Cutting an 11-site piece of the triangular lattice into fragments: lower bounds in the Hubbard model

The sites, with one orbital each, lie on a triangular grid:

 1   2   3           4
       5   6   7   8   9
            10      11

The 15 nearest-neighbour bonds are 1–2–3, 5–6–7–8–9, 2–5, 3–5, 3–6, 4–8, 4–9, 6–10, 7–10, 8–11 and 9–11. The Hamiltonian is H = −t Σ hᵢⱼ + U Σ nᵢ↑nᵢ↓, where hᵢⱼ = Σσ (c†ᵢσ cⱼσ + h.c.) hops along a bond. Here t = 1 and U = 12, so energies are in units of t.

We bound E₀, the lowest energy of this finite lattice model with six electrons, using interacting pieces of at most five sites.

Bounds are rounded outwards (lower ones down, upper ones up, after a tiny safety margin that can shift even round values), unless marked “about”. Gaps and percentages come from the printed numbers.

From above, the best determinant found, which breaks spin symmetry with |n↑ − n↓| up to 0.78, gives −7.677 and a Lanczos vector of spin 0 over 27,225 determinants gives E₀ ≤ −10.425, with a hopping energy of −11.7. For a lower bound, put xᵢ = nᵢ − 1 and qᵢ = xᵢ²/2. Since Σxᵢ = −5, the on-site terms equal 12Σqᵢ − 30, and any multiple μ(Σxᵢ + 5) can be subtracted. If H is cut into pieces, E₀ is at least the sum of their lowest eigenvalues, each taken over all electron numbers N and spins S (Anderson's bound).

Start with the bonds. Each term is shared equally among those of the 15 pieces that contain it. Here μ = −6. Like pieces share a row.

piece | how many | N, S | energy ≥
−h₁₂ + 12q₁ + 4q₂ + 6x₁ + 2x₂ | 1 | 1, 1/2 | −1.001
−h₂₃ + 4(q₂ + q₃) + 2(x₂ + x₃) | 3 | 1, 1/2 | −1.001
−h₃₆ + 4q₃ + 3q₆ + 2x₃ + (3/2)x₆ | 5 | 1, 1/2 | −1.001
−h₄₈ + 6q₄ + 3q₈ + 3x₄ + (3/2)x₈ | 3 | 1, 1/2 | −1.001
−h₄₉ + 6q₄ + 4q₉ + 3x₄ + 2x₉ | 3 | 1, 1/2 | −1.001

So E₀ ≥ −1.001 − 3×1.001 − 5×1.001 − 3×1.001 − 3×1.001 = −15.015.

The next table tunes the shares, then adds a free-electron piece that spans the whole graph (its minimum is −Σ|one-electron levels|), and then lets overlapping pieces trade terms Sᵢ·Sⱼ, xᵢxⱼ and longer hops that cancel in the sum. Each entry has its own tuned μ. A piece that lies inside a larger one is dropped. A linking piece is a bond that those rings miss, with its neighbours if that makes at most six.

pieces | how many | sites in each | equal | tuned | free piece | trades | gap/hopping energy | seconds
bonds | 15 | 2 | −14.865 | −14.761 | −13.771 | −13.771 | 29% | 1.5
stars (a site and its neighbours) | 5 | 4–5 | −11.517 | −10.866 | −10.866 | −10.861 | 3.7% | 2.2
connected triples | 20 | 3 | −13.424 | −12.683 | −12.374 | −11.590 | 10% | 2.3
connected sets of four | 25 | 4 | −12.760 | −11.649 | −11.643 | −11.168 | 6.4% | 7.9
fused triangles (joined in pairs where they share a bond) with linking pieces | 5 | 2–4 | −12.602 | −12.318 | −12.103 | −11.977 | 13% | 0.9

For the stars, the three steps remove 60%, 0% and 0.5% of the equal shares' gap. Without the free piece, the tuned bonds do worse than simply dropping U, which gives about −14.43.

Here is a whole certificate on the stars, with the shares from the column “tuned” rounded. Here μ = −5.75, which leaves a constant of −1.25. One piece is left with no terms. A piece's slack is its mean in the trial state less its bound.

piece | copies | N, S | energy ≥ | slack
−h₁₂ − 0.75(h₂₃ + h₂₅) − 0.45h₃₅ + 12q₁ + 10.15q₂ + 5.1(q₃ + q₅) + 5.75x₁ + 4.9x₂ + 2.25(x₃ + x₅) | 1 | 2, 0 | −1.813 | 0.107
−0.25(h₂₃ + h₂₅) − 0.55h₃₅ − 0.15(h₃₆ + h₅₆) + 1.85q₂ + 4.1(q₃ + q₅) + 0.65q₆ + 0.85x₂ + 2.1(x₃ + x₅) + 0.2x₆ | 1 | 2, 0 | −1.016 | 0.093
−0.85(h₃₆ + h₅₆) − (h₆₇ + h₆,₁₀ + h₇,₁₀) + 2.8(q₃ + q₅) + 11.35q₆ + 10q₇ + 12q₁₀ + 1.4(x₃ + x₅) + 5.55x₆ + 4.65x₇ + 5.75x₁₀ | 1 | 2, 0 | −3.031 | 0.191
−(h₄₈ + h₄₉ + h₇₈ + h₈₉ + h₈,₁₁ + h₉,₁₁) + 12(q₄ + q₈ + q₉ + q₁₁) + 2q₇ + 5.75(x₄ + x₈ + x₉ + x₁₁) + 1.1x₇ | 1 | 2, 0 | −3.785 | 0.079

So E₀ ≥ −1.25 − 1.813 − 1.016 − 3.031 − 3.785 = −10.895. The slacks add up to 0.470, which is this certificate's gap, and 41% of that lies in the piece on {3, 5, 6, 7, 10}. The best entry in the table of all the cuts gives −10.861 ≤ E₀ ≤ −10.425.